Local-energy lower bounds in the S sector of charges −2, −1, +3 with masses 1, 3, 12

Particles 1, 2 and 3 have charges −2, −1, +3 and masses 1, 3, 12, and move in continuous space. With ħ = 1,
H = p₁²/2 + p₂²/6 + p₃²/24 − 6/r₁ − 3/r₂ + 2/r₁₂,
where r₁ and r₂ are measured from particle 3 and p₃ = −p₁ − p₂.
The S sector has L = 0 and even parity. Its continuum starts at E∞ = −16.61538461…, the 1s energy of the pair (1, 3), whose reduced mass is about 0.9231. Bound the bottom E₁ of its spectrum from below without knowing any higher level, with gaps relative to the binding energy B = E∞ − E₁.

Bounds and the final range are rounded outwards (lower ends down, upper ends up). Gaps come from the printed numbers.

Barta's inequality. Take φ = exp(−S), which needn't be normalizable. Writing ψ = φf gives ⟨H⟩ = ∫ |φ|² Σᵢ|∇ᵢf|²/(2mᵢ) + ⟨Hφ/φ⟩, so E₁ is at least the infimum of the local energy Hφ/φ = V + Σᵢ(ΔᵢS − |∇ᵢS|²)/(2mᵢ). The poles of the potential V cancel if S's slope in each distance is exactly that pair's reduced mass times its attraction, here (12/13) × 6, 2.4 × 3 and −0.75 × 2. That gives S₀ = (72/13)r₁ + 7.2r₂ − 1.5r₁₂ and, with θᵢ the angle at particle i,
Hφ/φ = −3759/130 + (108/13) cos θ₁ + 3.6 cos θ₂ − (216/65) cos θ₃.
This is least on a straight line, since a stationary triangle would need all three cosines' coefficients to share a strict sign. With particle 1, 2 or 3 in the middle it is −4803/130, −3579/130 or −1779/130, so E₁ ≥ −4803/130. Dropping the repulsion and p₃² gives −31.5, which is better. From above, 126 Hylleraas terms give E₁ ≤ −20.408, which sets the scale B ≈ 3.793.

Cubic corrections. Take S = S₀ + P/(ℓ² + r₁² + r₂²) with ℓ = 0.5, where the cubic P leaves those slopes unchanged wherever two particles meet. Hφ/φ is concave in P, so the best P solves a convex problem. Its terms were dropped one at a time, always the one least missed on a sample of triangles. The table admits them in the reverse order, and gives the best bound so far:
term added | E₁ ≥ | gap/B
r₂(r₁² − r₁₂²) | −4803/130 | 4.4
r₁₂² | −32.3 | 3.1
r₁³ | −28.83 | 2.2
r₂³ | −28.24 | 2.1
r₁₂³ | −27.13 | 1.8
r₁(r₂² − r₁₂²) | −26.7 | 1.7
[r₁r₂(r₁ + r₂ − r₁₂) + r₁₂(r₁² + r₂²)/2] | −25.43 | 1.3
r₂² | −25.39 | 1.3
r₁² | −24.95 | 1.2
r₁₂(r₁² − r₂²) | −24.85 | 1.2
With all the terms, ℓ = 0.06 gives −26.46, ℓ = 0.2 gives −25.5 and ℓ = 1 gives −25.18.

Certificates. Clearing denominators turns Hφ/φ − E into a polynomial of degree 11, and its Bernstein coefficients are checked to be nonnegative on boxes of size and shape that cover all triangles, however large. With P's coefficients rounded, which can cost a little,
P = 0.3r₁₂² − 1.2r₂(r₁² − r₁₂²) proves E₁ ≥ −32.4;
P = 0.69r₁₂² − 1.2r₁³ − 0.61r₂³ − 0.58r₂(r₁² − r₁₂²) proves E₁ ≥ −28.34;
P = 0.397r₁² + 0.619r₂² + 0.603r₁₂² − 2.4r₁³ − 3.58r₂³ − 1.36r₁₂³ − 1.69r₁(r₂² − r₁₂²) − 2.09r₂(r₁² − r₁₂²) + 1.67[r₁r₂(r₁ + r₂ − r₁₂) + r₁₂(r₁² + r₂²)/2] proves E₁ ≥ −24.96. On a few triangles, the local energy of S₀ compares as follows with that for the last P, whose three parts use the unrounded slopes:
r₁, r₂, r₁₂ | Hφ/φ for S₀ | S's three slopes | V | terms linear in S | quadratic term | Hφ/φ
0.2, 0.4, 0.2 | −36.9 | 5.24, 5.06, −0.209 | −27.5 | 32.4 | −23.2 | −18.3
0.2, 0.4, 0.6 | −13.7 | 5.56, 5.66, 0.0489 | −34.17 | 32.60 | −21.15 | −22.72
0.2, 1, 1.2 | −13.7 | 6.02, 3.79, −0.00109 | −31.3 | 33.9 | −20.7 | −18.1
0.4, 0.2, 0.2 | −27.5 | 4.01, 6.76, −0.280 | −20.0 | 22.2 | −20.0 | −17.8
0.4, 0.6, 0.8 | −19.2 | 4.88, 4.59, 0.416 | −17.5 | 13.1 | −18.9 | −23.3
0.4, 2, 2 | −24.9 | 5.96, 3.41, 0.236 | −15.50 | 16.55 | −22.27 | −21.22
1, 0.4, 0.8 | −24.5 | 2.85, 6.71, 0.412 | −11.0 | 9.6 | −15.7 | −17.1
1.2, 1.6, 2 | −21.1 | 4.79, 4.10, 0.315 | −5.9 | 3.9 | −17.3 | −19.3

What holds the cubic bound down at ℓ = 0.5. The dual optimum (uncertified) is a distribution over the triangles where Hφ/φ is least. Each row merges nearby triangles and shows the heaviest:
weight | r₁, r₂, r₁₂
53% | 0.296, 0.353, 0.547
16% | 0.132, 0.132, ≈ 0 (flat)
13% | 0.281, 0.011, 0.270 (flat)
9% | infinitely large, as 1.00 : 1.00 : ≈ 0 (flat)
6% | infinitely large, as ≈ 0 : 1.00 : 1.00 (flat)
3% | ≈ 0, 0.308, 0.308 (flat)
< 1% | all others

Higher degrees. Take S = S₀ + P/(ℓ² + r₁² + r₂²)ⁿ, with P of degree 2n + 1 and ℓ from a coarse scan:
n | coefficients | ℓ | E₁ ≥ | gap/B | seconds
1 | 10 | 0.5 | −24.85 | 1.2 | 0.7
2 | 40 | 0.5 | −21.134 | 0.19 | 3
3 | 98 | 0.3 | −20.535 | 0.033 | 20
So −20.535 ≤ E₁ ≤ −20.408. The binding energy lies between 3.792 and 3.920.